Sums of squares for the gap of a 5-state chain with a matrix-product ground state

On an infinite chain with the states |0⟩, |1⟩, |2⟩, |3⟩, |4⟩, Ω has amplitudes ⋯A(s₁)A(s₂)⋯, where
A(0) = [[0,1,0], [−1,0,−1], [0,1,0]]
A(1) = [[0,1,0], [0,0,1], [0,−1,0]]
A(2) = [[0,0,1], [0,1,0], [1,0,−1]]
A(3) = [[0,0,0], [0,1,0], [−1,0,−1]]
A(4) = [[1,0,0], [0,0,0], [1,0,−1]]
In H = Σhᵢ, each h projects 2 adjacent sites on the kernel of their density matrix in Ω. Bound the bulk gap Δ.

All bounds are rounded outwards (lower ones down, upper ones up). The factor after “at least” comes from the printed bounds, and is rounded down.

The entries of A(s₁)A(s₂) give the 2-site states that occur in Ω:
(1,1): −|00⟩ − |10⟩ + |22⟩ − |23⟩ + |24⟩ + |44⟩
(1,2): |02⟩ + |03⟩ + |12⟩ + |13⟩ + |20⟩ − |21⟩ + |40⟩ + |41⟩
(1,3): −|00⟩ + |01⟩ − |10⟩ + |11⟩ − |22⟩ − |23⟩ − |24⟩ + |42⟩
(2,1): −|02⟩ + |03⟩ − 2|04⟩ + |12⟩ − |13⟩ + |14⟩ − |20⟩ − |30⟩
(2,2): −2|00⟩ + |10⟩ − |11⟩ + |22⟩ + |23⟩ + |32⟩ + |33⟩
(2,3): |03⟩ + |04⟩ − |12⟩ − |13⟩ − |14⟩ − |20⟩ + |21⟩ − |30⟩ + |31⟩
(3,1): −|00⟩ + |10⟩ − |22⟩ + |23⟩ − |32⟩ + |33⟩ − 2|34⟩ − |42⟩ + |43⟩
(3,2): |02⟩ + |03⟩ − |12⟩ − |13⟩ + 2|21⟩ − 2|30⟩ + 2|41⟩
(3,3): −|00⟩ + |01⟩ + |10⟩ − |11⟩ + 2|22⟩ + |23⟩ + |24⟩ + |33⟩ + |34⟩ + 2|42⟩ + |43⟩ + |44⟩
They span 9 of 25 dimensions. Products of length 2 span all 3×3 matrices and 3 sites have exactly 9 zero-energy states. So on any longer stretch those differ only by their end indices, and Ω is the infinite chain's only one. The range of h, split into the parts P that it does not mix, is the orthogonal complement, spanned by these vectors:
P₁: |10⟩ − |23⟩; |11⟩ + |23⟩ − |43⟩ + |44⟩; |01⟩ − |11⟩ − |22⟩ + |24⟩ − |43⟩; |01⟩ + |22⟩ − |33⟩ − |34⟩ − |44⟩; |11⟩ + |24⟩ + |32⟩ + |43⟩ − |44⟩; |24⟩ − |34⟩ + |42⟩ − |43⟩ − |44⟩; |01⟩ − |32⟩ + |33⟩ + |34⟩ − |42⟩ − |43⟩; |00⟩ + |01⟩ − |10⟩ − |11⟩ + |32⟩ + |33⟩ − |34⟩
P₂: |20⟩ − |30⟩ − |41⟩; |02⟩ + |12⟩ + |21⟩ − |41⟩; |02⟩ − |13⟩ − |21⟩ − |40⟩; |03⟩ − |12⟩ + |14⟩ + |30⟩; |04⟩ + |12⟩ − |13⟩ − |31⟩; |02⟩ − |04⟩ − |12⟩ + |40⟩ − |41⟩; |02⟩ − |13⟩ + |14⟩ + |30⟩ + |31⟩; |12⟩ − |13⟩ − |14⟩ + |20⟩ − |40⟩

The transfer map E(X) = ΣA(s)XA(s)ᵀ is [[1,0,2,0,1], [1,−1,0,1,−1], [1,1,2,1,2], [1,1,0,−1,−1], [3,−1,2,−1,3]] on X₁₁,X₁₃,X₂₂,X₃₁,X₃₃ and [[0,−1,0,1], [−1,0,1,0], [−1,0,−2,−2], [0,−1,−2,−2]] on X₁₂,X₂₁,X₂₃,X₃₂. From (x + 2)(x² + 5x + 5)(x² − x − 1)(x⁴ − 6x³ + 4x + 20) = 0 its top eigenvalue is λ = 5.776, with left eigenvector L = [[1,0,−0.006597], [0,1.169,0], [−0.006597,0,1.207]] and right R = [[1,0,−0.2019], [0,1.305,0], [−0.2019,0,2.166]]. The next in modulus is −3.62, so the correlation length is 2.14.

One site has density matrix [[0.205,−0.0864,0,0,0], [−0.0864,0.183,0,0,0], [0,0,0.270,0.0992,0.139], [0,0,0.0992,0.164,0.0476], [0,0,0.139,0.0476,0.178]]. A single mode Σₓe^(ikx)(Oₓ − ⟨O⟩)Ω is orthogonal to Ω, so Δ is at most its energy f/S, where f and S are the Fourier sums over all x of ⟨O₀†HOₓ⟩ and of the connected Cₓ = ⟨O₀†Oₓ⟩. Cₓ and S come from unrounded values. The 9 best distinct bounds from the |s⟩⟨t|, with k the best multiple of π/2 or π/3 for each O:
O | ⟨O⟩ | C₀, C₁, C₂ | f | k | S | Δ ≤
|0⟩⟨0| | 0.205 | 0.163, 0.0288, 0.00688 | 0.1835 − 0.006156 cos k | 0 | 0.2424 | 0.732
|0⟩⟨2| | 0 | 0.270, 0.0130, 0.0121 | 0.314 − 0.0546 cos k | 0 | 0.320 | 0.811
|0⟩⟨3| | 0 | 0.164, −0.0371, 0.0177 | 0.1550 − 0.006257 cos k | π | 0.3232 | 0.499
|1⟩⟨2| | 0 | 0.270, −0.0422, 0.0230 | 0.3255 + 0.007911 cos k | π | 0.4681 | 0.679
|1⟩⟨3| | 0 | 0.164, −0.0134, 0.0126 | 0.2246 + 0.003869 cos k | π | 0.2530 | 0.873
|2⟩⟨0| | 0 | 0.205, 0.0130, 0.0121 | 0.2375 − 0.01175 cos k | 0 | 0.2549 | 0.886
|2⟩⟨1| | 0 | 0.183, −0.0422, 0.0230 | 0.1867 − 0.01015 cos k | π | 0.3805 | 0.518
|3⟩⟨0| | 0 | 0.205, −0.0371, 0.0177 | 0.2592 − 0.003152 cos k | π | 0.3647 | 0.720
|3⟩⟨1| | 0 | 0.183, −0.0134, 0.0126 | 0.229 + 0.000814 cos k | π | 0.272 | 0.839
Optimizing a plane wave of one tensor B that replaces the A's on 1, 2, 3 sites (36, 180, 900 parameters, 5 s) gives Δ ≤ 0.0484, 0.0410, 0.0398 at k = π.

Lower bounds. Let εₘ be the least nonzero level of m consecutive terms with open ends. Terms more than 1 apart commute, so their products are ≥ 0, and ‖h‖ ≤ 1. Squaring the block and adding its translates, as Knabe did, then gives Δ ≥ (mεₘ − 1)/(m − 1), which no length below makes positive. More flexibly, a semidefinite program makes Σᵢⱼhᵢhⱼ/(m − |i − j|) − γΣhᵢ/m + Y⊗1 − 1⊗Y ≥ 0 on the block, where Y acts on the excited states of m − 1 terms, within each class of strings that they connect. Over all translates Y cancels and only distant products are missing, so H² ≥ γH and Δ ≥ γ.
m | largest matrix | εₘ ≥ | unknowns in Y | γ | seconds
2 | 63 | 0.1181 | 72 | fails (≈ −0.48) | 0.05
3 | 313 | 0.1001 | 3422 | fails (≈ −0.0073) | 13

So Δ ≤ 0.0398, and none of these lower bounds is positive. The level ε₃ exceeds Δ by a factor of at least 2.5. A ring of 6 sites has gap 0.0402 (uncertified), but these bounds are for the infinite chain.